Magnetization steps of spins 1/2 on a pentagonal gyrobicupola

All 20 sites have spin s = 1/2. H = Σ J Sᵢ·Sⱼ over 40 bonds:
J = 1 on the path 1–2–…–10, the path 11–12–…–15, the path 16–17–…–20, 1–10, 1–11, 1–20, 2–11, 2–16, 3–12, 3–16, 4–12, 4–17, 5–13, 5–17, 6–13, 6–18, 7–14, 7–18, 8–14, 8–19, 9–15, 9–19, 10–15, 10–20, 11–15, 16–20
Bound the lowest energy E(S) of each total spin. With M the total Sᶻ, which M are provably the ground state's in H − hM?

Bounds on E(S) are rounded outwards (lower ones down, upper ones up), and the largest ε is rounded up. Gaps come from the printed bounds.

The polarized state has E(10) = 40×0.25 = 10. A magnon Σ uᵢS⁻ᵢ lowers this by ε if εuᵢ = Σⱼ J sⱼ(uᵢ − uⱼ). Here Σⱼ J sⱼ is 2 on every site, which leads to ε(ε − 1)(ε − 2)(ε − 3)(ε⁴ − 8ε³ + 22ε² − (187/8)ε + 109/16)²(ε⁴ − 9ε³ + 29ε² − (315/8)ε + 305/16)² = 0. The largest ε is the top root of ε⁴ − 9ε³ + 29ε² − (315/8)ε + 305/16, just under 3.2334 (2-fold). Magnons are bosons whose hard cores and SᶻSᶻ repulsion (J > 0) only raise the energy, so E(10 − k) ≥ 10 − 3.2334k, and ε is the saturation field.

For S = 4, split H − 3M into solvable pieces and their symmetry images, whose minima add up to a lower bound. S(A) sums the spins on the sites A, and a ⊗ b → c gives the sizes of two spins and of their sum. M′ is a piece's own M:
  0.75 S₁₁·S₁₂ − 0.75M′ is least at 1/2 ⊗ 1/2 → 0: 0.75×(−0.75) − 0.75×0 = −0.5625 [10 images]
  0.125 S₁₁·S(12,15) is least at 1/2 ⊗ 1 → 1/2: 0.125×(−1) = −0.125 [10 images]
  0.5 S(1,2,11)² − 1.5M′ is least at spin 1/2: 0.5×0.75 − 1.5×(1/2) = −0.375 [10 images]
Bonds in several pieces get their full J: 0.75 + 2×0.125 = 1 on 11–12 (and bonds equivalent by symmetry). The pieces' fields total 2×1.5 = 3 on 1…10; 1.5 + 2×0.75 = 3 on 11…20. Subtract the squares' s(s+1) terms, 11.25. The sum is −10×0.5625 − 10×0.125 − 10×0.375 − 11.25 = −21.875, so at M = S, E(S) ≥ −21.875 + 3S.

A moment bound minimizes ⟨H⟩ requiring only ⟨O†O⟩ ≥ 0 for spin polynomials O of a given degree, and that S² acts as S(S+1) in the moments used. From degree 2 it also uses two facts about a sector's lowest state: ⟨[H, Sᵢ·Sⱼ×Sₖ]⟩ = 0, and ⟨[O, [H, O]]⟩ ≥ 0 for O = Σ c Sᵢ·Sⱼ. At S = 4 the sizes are 15 (<0.1 s) and 807 (5 s) moments. Certified bounds on E(S), with the pieces retuned for each S:
S | multiplets | magnons ≥ | pieces ≥ | degree 1 ≥ | degree 2 ≥ | trial ≤
9 | 19 | 6.766 | 6.500 | −3.216 | 6.538 | 6.767
8 | 170 | 3.533 | 3.000 | −6.036 | 3.133 | 3.576
7 | 950 | 0.299 | −0.500 | −8.543 | −0.036 | 0.685
6 | 3705 | −2.934 | −3.875 | −10.737 | −2.863 | −2.070
5 | 10,659 | −6.167 | −6.875 | −12.617 | −5.242 | −4.516
4 | 23,256 | −9.401 | −9.875 | −14.184 | −7.226 | −6.421
3 | 38,760 | −12.634 | −12.500 | −15.438 | −8.775 | −8.139
2 | 48,450 | −15.868 | −12.500 | −16.378 | −9.772 | −8.961
1 | 41,990 | −19.101 | −12.500 | −17.005 | −10.316 | −9.427
0 | 16,796 | −22.334 | −12.500 | −17.318 | −10.525 | −9.723

Relative to the spectrum's width, about 10 + 9.723 = 19.723, the worst gaps to the trial energies are 64% for magnons (at S = 0), 22% for pieces (at S = 3), 51% for degree 1 (at S = 9) and 4.5% for degree 2 (at S = 1).

M = S is lowest wherever its trial energy − hS is below the lower bound − hS′ of every other spin S′. That proves no step below saturation.